Cutting a C₁₀H₁₀ hydrocarbon with one square into fragments: lower bounds in the extended Hubbard model

The molecule is C₁₀H₁₀, with the SMILES C=CC1=C(C=C)C(=C)C1=C. Its 10 carbons, numbered in that order, have one π orbital each, and the 10 bonds are 1–2–3–4–5–6, 7–8, 9–10, 3–9, 4–7 and 7–9. The Hamiltonian is H = −t Σ hᵢⱼ + U Σ nᵢ↑nᵢ↓ + V Σ (nᵢ − 1)(nⱼ − 1), where hᵢⱼ = Σσ (c†ᵢσ cⱼσ + h.c.) hops along a bond. Here t = 1, U = 12 and V = 1.5 on the bonds, so energies are in units of t.

We bound E₀, the lowest energy of this finite lattice model with 10 π electrons, using interacting pieces of at most six atoms.

Bounds are rounded outwards (lower ones down, upper ones up, after a tiny safety margin that can shift even round values). Gaps and percentages come from the printed numbers.

From above, the best determinant found, which breaks spin symmetry with |n↑ − n↓| up to 0.98, gives −1.870 and a Lanczos vector of spin 0 over 63,504 determinants gives E₀ ≤ −2.514, with a hopping energy of −4.83. For a lower bound, put xᵢ = nᵢ − 1 and qᵢ = xᵢ²/2. Since Σxᵢ = 0, the on-site terms equal 12Σqᵢ. If H is cut into pieces, E₀ is at least the sum of their lowest eigenvalues, each taken over all electron numbers N and spins S (Anderson's bound).

Start with the bonds. Each term is shared equally among those of the 10 pieces that contain it. Like pieces share a row.

piece | how many | N, S | energy ≥
−h₁₂ + 12q₁ + 6q₂ + (3/2)x₁x₂ | 2 | 2, 0 | −0.5001
−h₂₃ + 6q₂ + 4q₃ + (3/2)x₂x₃ | 2 | 2, 0 | −0.9076
−h₃₄ + 4(q₃ + q₄) + (3/2)x₃x₄ | 4 | 2, 0 | −1.1085
−h₇₈ + 4q₇ + 12q₈ + (3/2)x₇x₈ | 2 | 2, 0 | −0.5661

So E₀ ≥ −2×0.5001 − 2×0.9076 − 4×1.1085 − 2×0.5661 = −8.3816. The pieces' ground states disagree: ⟨q₇⟩ is 0.037 in {7, 8} but 0.117 in {7, 9} (the symmetry-averaged trial state has 0.029). Moving a little of a term to the piece where it contributes the higher energy raises the sum.

The next table tunes the shares, then adds a free-electron piece that spans the whole graph (its minimum is −Σ|one-electron levels|), and then lets overlapping pieces trade terms Sᵢ·Sⱼ, xᵢxⱼ and longer hops that cancel in the sum. A piece that lies inside a larger one is dropped. A linking piece is a bond that those rings miss, with its neighbours if that makes at most six.

pieces | how many | atoms in each | equal | tuned | free piece | trades | gap/hopping energy | seconds
bonds | 10 | 2 | −8.382 | −7.604 | −6.986 | −6.986 | 93% | 1.1
stars (an atom and its neighbours) | 6 | 3–4 | −4.003 | −2.841 | −2.841 | −2.825 | 6.4% | 2.4
connected triples | 14 | 3 | −4.786 | −3.723 | −3.723 | −3.700 | 25% | 3.6
squares with linking pieces | 5 | 4–5 | −3.691 | −2.759 | −2.759 | −2.733 | 4.5% | 4.6
connected sets of four | 21 | 4 | −4.483 | −2.841 | −2.841 | −2.799 | 5.9% | 23
bonds with all their neighbours | 6 | 5–6 | −3.803 | −2.656 | −2.656 | −2.625 | 2.3% | 30

For the bonds with all their neighbours, the three steps remove 89%, 0% and 2% of the equal shares' gap.

Here is a whole certificate on the bonds with all their neighbours, with the shares from the column “tuned” rounded. Copies are images under the symmetry (1↔6, 2↔5, 3↔4, 7↔9, 8↔10). A piece's slack is its mean in the symmetry-averaged trial state less its bound.

piece | copies | N, S | energy ≥ | slack
−h₁₂ − 0.84h₂₃ − 0.14h₃₄ − 0.09h₃₉ + 12q₁ + 11.51q₂ + 4.1q₃ + 0.11q₄ + 0.09q₉ + 1.5x₁x₂ − 0.64x₂x₃ + 0.65x₃x₄ + x₃x₉ | 2 | 5, 1/2 | −0.584 | 0.025
−0.09(h₂₃ + h₄₅) − 0.33h₃₄ − 0.12(h₃₉ + h₄₇) − 0.01h₇₉ + 0.2(q₂ + q₅) + 3.43(q₃ + q₄) + 0.03(q₇ + q₉) + 0.78(x₂x₃ + x₄x₅) − 0.05x₃x₄ + 0.41(x₃x₉ + x₄x₇) − 0.04x₇x₉ | 1 | 6, 0 | −0.192 | 0.033
−0.07h₂₃ − 0.19h₃₄ − 0.46h₃₉ − 0.02h₄₇ − 0.24h₇₉ − 0.49h₉,₁₀ + 0.29q₂ + 4.28q₃ + 0.11q₄ − 0.03q₇ + 5.62q₉ + 5.93q₁₀ + 1.36x₂x₃ + 0.13x₃x₄ + 0.2x₃x₉ − 0.08x₄x₇ + 0.28x₇x₉ + 0.63x₉x₁₀ | 2 | 6, 0 | −0.372 | 0.025
−0.01h₃₄ − 0.31(h₃₉ + h₄₇) − 0.51(h₇₈ + h₇₉ + h₉,₁₀) − 0.03(q₃ + q₄) + 6.29(q₇ + q₉) + 6.07(q₈ + q₁₀) − 0.01x₃x₄ − 0.03(x₃x₉ + x₄x₇) + 0.87(x₇x₈ + x₉x₁₀) + 0.98x₇x₉ | 1 | 6, 0 | −0.556 | 0.012

So E₀ ≥ −2×0.584 − 0.192 − 2×0.372 − 0.556 = −2.660. The slacks of all copies add up to 0.145, which is this certificate's gap up to rounding, and 34% of that lies in the piece on {1, 2, 3, 4, 9} and its image. The best entry in the table of all the cuts gives −2.625 ≤ E₀ ≤ −2.514.